A ladder of bounds on the lowest ¹A₁, ³B₂ and ¹B₂ levels of He₃⁴⁺ (isosceles triangle with apex angle 120°, R = 2 bohr)

Two electrons move in the continuum around fixed nuclei: He(1) and He(3) are each a distance R from He(2), at an angle of 120°, where R = 2. In atomic units Ĥ = h₁ + h₂ + 1/r₁₂, with h = −∇²/2 − 2/r_He(1) − 2/r_He(2) − 2/r_He(3). Energies omit the nuclear repulsion, 2·4/2 + 4/3.464 ≈ 5.155. The point group is C2v, with He(1) at (0, 1.73, −0.33), He(2) at (0, 0, 0.67) and He(3) at (0, −1.73, −0.33). In each of the sectors ¹A₁ (totally symmetric), ³B₂ (transforming like y) and ¹B₂, the levels are E₀ ≤ E₁ ≤ …, with each multiplet counted once. Enclose E₀.

Bounds are rounded outwards (lower ones and ρ down, upper ones up). Percentage gaps come from the printed numbers.

The simplest bound unites the centres. With the hydrogen-like g_A = −∇²/2 − 6/r_A, h = (1/3)g_He(1) + (1/3)g_He(2) + (1/3)g_He(3), so dropping the repulsion and filling each g's shells gives at least −36 for singlets (1s²) and −22.5 for triplets (1s 2s). The states of h below −1.13 are counted by the eigenvalues above 1 of its Birman–Schwinger kernel. Expanding that in 1518 Sturmians, with a bound on the rest, shows that eigenvalue number 18 is at most 0.972, so there are only 17: 8×a₁ + 4×b₂ + 4×b₁ + a₂. Gaussian orbitals |i⟩ approximate those, and 3×b₂ + 4×a₁ + a₂ + 2×b₁ more allow for correlation. Bounds on their residuals prove h ≥ Σ eᵢ|i⟩⟨i| − 1.13(1 − P), where P projects on all 27. These are the main ones used below, with their radius about the centre of charge, their mean inverse distance from each kind of centre (which shows where they sit) and their e:

orbital | √⟨r²⟩ | ⟨1/r_He(1)⟩ | ⟨1/r_He(2)⟩ | e
1a₁ | 1.17 | 0.62 | 1.70 | −4.101
1b₂ | 1.85 | 1.15 | 0.54 | −3.595
2a₁ | 1.78 | 1.06 | 0.93 | −3.420
3a₁ | 1.8 | 0.54 | 0.64 | −2.182
2b₂ | 2.1 | 0.56 | 0.68 | −1.929

¹A₁ has 12·13/2 (a₁⊗a₁) + 7·8/2 (b₂⊗b₂) + 6·7/2 (b₁⊗b₁) + 2·3/2 (a₂⊗a₂) = 130 configurations. ³B₂ has 12·7 (a₁⊗b₂) + 6·2 (b₁⊗a₂) = 96 configurations. ¹B₂ has 12·7 (a₁⊗b₂) + 6·2 (b₁⊗a₂) = 96 configurations. Without repulsion a configuration has its bare energy, the sum of its e. A state with an electron outside P is only known to lie above −4.101 − 1.13 = −5.231, a ceiling on every bound from these orbitals. Bazley's projection restores part of the repulsion: by Cauchy–Schwarz, 1/r₁₂ is at least the operator that is (Q r₁₂ Q)⁻¹ on a set Q of configurations and 0 elsewhere, so that replacement lowers every level.

Alone in Q, a configuration is lifted by 1/⟨r₁₂⟩, which is less than its true ⟨1/r₁₂⟩, while the others stay at their bare energies. The lowest few are:

sector | configuration | bare | ⟨r₁₂⟩ | bare + 1/⟨r₁₂⟩ | ⟨1/r₁₂⟩
¹A₁ | (1a₁)² | −4.101 − 4.101 = −8.202 | 1.384 | −7.48 | 1.02
¹A₁ | 1a₁ 2a₁ | −4.101 − 3.420 = −7.521 | 1.798 | −6.96 | 0.892
¹A₁ | (1b₂)² | −3.595 − 3.595 = −7.190 | 2.228 | −6.74 | 0.790
¹A₁ | (2a₁)² | −3.420 − 3.420 = −6.840 | 2.209 | −6.39 | 0.742
³B₂ | 1a₁ 1b₂ | −4.101 − 3.595 = −7.696 | 2.368 | −7.27 | 0.475
³B₂ | 1b₂ 2a₁ | −3.595 − 3.420 = −7.015 | 3.125 | −6.70 | 0.361
³B₂ | 1a₁ 2b₂ | −4.101 − 1.929 = −6.030 | 2.151 | −5.57 | 0.557
³B₂ | 1b₂ 3a₁ | −3.595 − 2.182 = −5.777 | 2.443 | −5.37 | 0.488
¹B₂ | 1a₁ 1b₂ | −4.101 − 3.595 = −7.696 | 1.811 | −7.14 | 0.710
¹B₂ | 1b₂ 2a₁ | −3.595 − 3.420 = −7.015 | 1.345 | −6.27 | 1.12
¹B₂ | 1a₁ 2b₂ | −4.101 − 1.929 = −6.030 | 2.044 | −5.54 | 0.682
¹B₂ | 1b₂ 3a₁ | −3.595 − 2.182 = −5.777 | 2.317 | −5.35 | 0.558

With Q made of all configurations of the lowest orbitals (15 s in all), each sector's first two levels are bounded as follows:

orbitals | size of Q in ¹A₁ | E₀ ≥ | E₁ ≥ | size of Q in ³B₂ | E₀ ≥ | E₁ ≥ | size of Q in ¹B₂ | E₀ ≥ | E₁ ≥
1 | 1 | −7.521 | −7.480 | 0 | −7.696 | −7.015 | 0 | −7.696 | −7.015
2 | 2 | −7.521 | −7.473 | 1 | −7.274 | −7.015 | 1 | −7.144 | −7.015
3 | 4 | −7.472 | −6.890 | 2 | −7.267 | −6.673 | 2 | −7.138 | −6.159
4 | 5 | −7.470 | −6.889 | 2 | −7.267 | −6.673 | 2 | −7.138 | −6.159
6 | 10 | −7.465 | −6.884 | 6 | −7.260 | −6.666 | 6 | −7.129 | −6.145
9 | 20 | −7.456 | −6.872 | 11 | −7.258 | −6.665 | 11 | −7.125 | −6.138
13 | 35 | −7.455 | −6.865 | 26 | −7.254 | −6.658 | 26 | −7.116 | −6.119
17 | 57 | −7.453 | −6.865 | 36 | −7.253 | −6.658 | 36 | −7.115 | −6.113
22 | 89 | −7.441 | −6.849 | 68 | −7.248 | −6.652 | 68 | −7.102 | −6.098
27 | 130 | −7.435 | −6.840 | 96 | −7.247 | −6.650 | 96 | −7.099 | −6.057

For a normalized ψ of K symmetrized correlated Gaussians, λ = ⟨Ĥ⟩ is an upper bound and r = (Ĥ − λ)ψ is the residual. If λ < ρ ≤ E₁, then (Ĥ − E₀)(Ĥ − ρ) ≥ 0, which gives Temple's E₀ ≥ λ − ‖r‖²/(ρ − λ). Even with half its kinetic energy, h is certified to stay above −6.8. So with T the electrons' kinetic energy and any s > 0, Ĥ + c ≥ (T + s)/2 for c = 13.6 + s/2. Dividing the product by Ĥ + c discounts the residual's short wavelengths, and gives the weighted bound E₀ ≥ λ − μ(ρ + c)/(ρ − λ) for a certified μ ≥ 2⟨r|(T + s)⁻¹|r⟩. Both norms are rounded up far enough to cover the rounding of λ.

¹A₁ has ρ = −6.84, s = 2 and c = 14.6:

K | λ | ‖r‖² | μ | Temple's bound | weighted bound | seconds
4 | −7.264 | 7.07 | 0.229 | −24.0 | −11.456 | 0.1
8 | −7.364 | 5.89 | 0.102 | −18.7 | −8.875 | 0.3
16 | −7.399 | 3.51 | 0.0242 | −13.68 | −7.735 | 0.6
32 | −7.4083 | 1.66 | 0.00396 | −10.33 | −7.4624 | 1.5
64 | −7.40981 | 0.681 | 0.000414 | −8.61 | −7.41545 | 4.4
128 | −7.409961 | 0.288 | 4.38×10⁻⁵ | −7.916 | −7.410558 | 13
256 | −7.4099748 | 0.0923 | 5.28×10⁻⁶ | −7.572 | −7.4100467 | 48

In the last row ρ − λ = 0.5699748, so the weighted bound subtracts 5.28×10⁻⁶·7.76/0.5699748 ≤ 0.0000719.

³B₂ has ρ = −6.65, s = 2 and c = 14.6:

K | λ | ‖r‖² | μ | Temple's bound | weighted bound | seconds
4 | −7.107 | 8.49 | 0.265 | −25.7 | −11.717 | 0.1
8 | −7.212 | 5.65 | 0.0629 | −17.3 | −8.102 | 0.2
16 | −7.234 | 2.92 | 0.0129 | −12.24 | −7.410 | 0.6
32 | −7.2395 | 1.28 | 0.00170 | −9.42 | −7.2625 | 1.2
64 | −7.24018 | 0.502 | 0.000166 | −8.091 | −7.24242 | 3.7
128 | −7.240240 | 0.218 | 1.85×10⁻⁵ | −7.610 | −7.240490 | 13
256 | −7.2402466 | 0.0855 | 2.49×10⁻⁶ | −7.386 | −7.2402802 | 49

In the last row ρ − λ = 0.5902466, so the weighted bound subtracts 2.49×10⁻⁶·7.95/0.5902466 ≤ 0.0000336.

¹B₂ has ρ = −6.057, s = 2 and c = 14.6:

K | λ | ‖r‖² | μ | Temple's bound | weighted bound | seconds
4 | −6.991 | 7.99 | 0.177 | −15.55 | −8.610 | 0.1
8 | −7.062 | 5.33 | 0.0486 | −12.37 | −7.476 | 0.2
16 | −7.080 | 3.07 | 0.0127 | −10.09 | −7.187 | 0.5
32 | −7.0844 | 1.34 | 0.00184 | −8.39 | −7.0997 | 1.2
64 | −7.08511 | 0.581 | 0.000201 | −7.651 | −7.08679 | 3.7
128 | −7.085181 | 0.259 | 2.17×10⁻⁵ | −7.338 | −7.085362 | 12
256 | −7.0851884 | 0.0932 | 3.46×10⁻⁶ | −7.1759 | −7.0852172 | 47

In the last row ρ − λ = 1.0281884, so the weighted bound subtracts 3.46×10⁻⁶·8.543/1.0281884 ≤ 0.0000288.

Here are the lower bounds together. In brackets is each one's gap to the best upper bound, relative to the ionization energy (the ion's ground energy, from a separate trial function, less this level's upper bound: −4.099 + 7.409 = 3.310 for ¹A₁, −4.099 + 7.240 = 3.141 for ³B₂, −4.099 + 7.085 = 2.986 for ¹B₂).

method | ¹A₁ | ³B₂ | ¹B₂
united centres | −36 (864%) | −22.5 (486%) | −36 (968%)
bare | −8.202 (24%) | −7.696 (15%) | −7.696 (20%)
Bazley, one configuration | −7.521 (3.4%) | −7.274 (1.1%) | −7.144 (2.0%)
Bazley, 27 orbitals | −7.435 (0.76%) | −7.247 (0.22%) | −7.099 (0.46%)
Temple | −7.572 (4.9%) | −7.386 (4.6%) | −7.1759 (3.0%)
weighted | −7.4100467 (0.0022%) | −7.2402802 (0.0011%) | −7.0852172 (0.00096%)
E₀ ∈ | [−7.4100467, −7.4099748] | [−7.2402802, −7.2402466] | [−7.0852172, −7.0851884]

³B₂ − ¹A₁ is in [0.1696946, 0.1698001], and the first row whose bound on ³B₂ proves that order is "Bazley, one configuration". ¹B₂ − ¹A₁ is in [0.3247576, 0.3248583], and the first row whose bound on ¹B₂ proves that order is "Bazley, one configuration". Adding at least 5.154 for the centres puts ¹A₁ above −2.257, at least 1.743 above separated ground-state He⁺ + He⁺ + He²⁺ (−2 − 2 = −4). Adding at least 5.154 for the centres puts ³B₂ above −2.087, at least 1.913 above separated ground-state He⁺ + He⁺ + He²⁺. The lowest triplet is ³B₂, as the same methods give ³A₁ ≥ −7.023, ³B₁ ≥ −5.782 and ³A₂ ≥ −5.423. The last trial functions have these means, which are not bounds (Σ runs over the electrons, and equivalent centres are averaged):

state | kinetic energy | r₁₂ | 1/r₁₂ | Σ1/r_He(1) | Σ1/r_He(2)
¹A₁ | 3.245 | 2.09 | 0.607 | 1.590 | 2.451
³B₂ | 3.764 | 2.59 | 0.431 | 1.858 | 2.001
¹B₂ | 4.068 | 2.10 | 0.548 | 1.689 | 2.472